Closed-walk bounds for the Γ-matrix Kitaev model on the pendant-spin prismatic pentagonal lattice, K = (1, 1, 1, 1, 1)

Spins 3/2, each with five anticommuting Hermitian matrices Γ that square to 1, sit on the infinite prismatic pentagonal lattice with one extra site hanging from every site. Its 2D cell has six sites (A, B1, B2, C1, C2, D), and B2(−1,0) is B2 shifted by (−1,0) cells. Each cell's eight bonds form five symmetry classes:
class 1, K₁ = 1: B1–B2, B1–B2(−1,0) (making chains)
class 2, K₂ = 1: A–B1, A–B2(0,−1) (making three-site paths)
class 3, K₃ = 1: A–A(1,0) (making chains)
class 4, K₄ = 1: B1–C1, B2–C2 (to the pendant sites, making dimers)
class 5, K₅ = 1: A–D (to the pendant sites, making dimers)
A site uses a different Γ for each of its bonds in H = Σ K ΓᵢΓⱼ. Bound the ground-state energy per site, e, without assuming a flux sector.

Bounds are rounded outwards (lower ones down, upper ones up). Gaps come from the printed bounds.

Kitaev's mapping turns H into free Majorana fermions with conserved bond signs uᵢⱼ = −uⱼᵢ = ±1. For the best signs, e = −⟨|ε|⟩/2, averaged over the eigenvalues ε of Mᵢⱼ = iKuᵢⱼ. Row sums show |ε| ≤ 5. The moments μₙ = ⟨εⁿ⟩ count closed walks, and odd loops cancel against their reverses. Let w₁, w₂, w₃, w₄ be the mean product of iu around these loops, from −1 (π flux) to 1:
w₁: A–B1–B2–A(0,1)–A(1,1)–B2(1,0)–B1(1,0)–A(1,0), two octagons a cell
w₂: A–B1–B2–B1(1,0)–B2(1,0)–B1(2,0)–A(2,0)–A(1,0), two octagons a cell
w₃: A–B1–B2–B1(1,0)–A(1,0)–B2(1,−1)–B1(1,−1)–B2(0,−1), one octagon a cell
w₄: A–B1–B2–A(0,1)–A(1,1)–A(2,1)–B2(2,0)–B1(2,0)–A(2,0)–A(1,0), two decagons a cell
With ΣK² = 5 at A, 4 at B1, 1 at C1 and 1 at D,
  μ₂ = 8/3
  μ₄ = 52/3
  μ₆ = 422/3
  μ₈ = 1256 + (16/3)w₁ + (16/3)w₂ + (8/3)w₃
  μ₁₀ = 35548/3 + 180w₁ + (520/3)w₂ + (250/3)w₃ + (20/3)w₄
  μ₁₂ = 347506/3 + 3808w₁ + 3536w₂ + 1636w₃ + 288w₄ + 52v
where −1 ≤ v ≤ 1 averages the 13 further loops a cell that 12 steps can trace.

Cauchy–Schwarz gives e ≥ −√μ₂/2 ≥ −0.8165. An even polynomial that touches t = |ε| from above at 1 and 3 uses more:
  171 + 235t² − 23t⁴ + t⁶ − 384t = (t − 1)²(t − 3)²(19 + 8t + t²) ≥ 0.
Averaging gives 384⟨|ε|⟩ ≤ 1619/3 for any flux. So e ≥ −1619/2304 > −0.7027.

For a trial sector, take u = 1 along each bond as listed, but −1 on B1–B2(−1,0) and A(0,1)–A(1,1), repeated by (2,0) and (1,−1). Then w₁ = −1, w₂ = −1, w₃ = −1 and w₄ = 1, and this sector has μ₄ = 52/3 and μ₆ = 422/3. Hölder's inequality gives e ≤ −√(μ₂³/μ₄)/2 ≤ −0.5229, and polynomials under |ε| of degree 8, 12, 16 and 60 give −0.5989, −0.6212, −0.6402 and −0.6645. An uncertified band sum is −0.6647.

Any even polynomial above |ε| on [0, 5] bounds e from below once every loop is given its worst flux. A linear program picks one of each degree, and Sturm's theorem checks it. The last two columns describe the uncertified optimum, and like the gap they use the loop relations.
degree | loop types | e ≥ | with loop relations | relative gap to −0.6645 | touches at t | w₁, w₂, w₃, w₄
2 | 0 | −0.8165 | −0.8165 | 23% | 1.6 | –
4 | 0 | −0.7785 | −0.7785 | 17% | 1.5, 5.0 | –
6 | 0 | −0.7016 | −0.7016 | 5.6% | 0.9, 2.9 | –
8 | 3 | −0.6971 | −0.6971 | 4.9% | 0.9, 2.8, 5.0 | −1, −1, −1
10 | 4 | −0.6789 | −0.6788 | 2.2% | 0.7, 2.2, 3.2 | 1, −1, −1, 1
12 | 9 | −0.6774 | −0.6771 | 1.9% | 0.7, 2.2, 3.2, 5.0 | 0.66, −0.32, −0.32, 1
14 | 31 | −0.6725 | −0.6718 | 1.1% | 0.6, 1.8, 2.7, 3.3 | 0, 1, 1, 1
16 | 82 | −0.6719 | −0.6711 | 0.99% | 0.6, 1.8, 2.6, 3.3, 5.0 | 0, 1, 1, 1
Two loops of type 1 merge into one of type 2, whose sign is minus their product. That relation requires 2w₁ + w₂ ≤ 1. Without the relations, the optimum at degree 14 has w₁ = 1 and w₂ = 1, which makes the left side 3.

The best lower bound is the table's entry for degree 16 with loop relations, from a separate polynomial that isn't printed. So −0.6711 ≤ e ≤ −0.6645. The 0.0066 between the bounds is too wide for this energy argument to fix the sign of w₁, w₂ or w₃. Only w₁, w₂ and w₃ were tested in this way.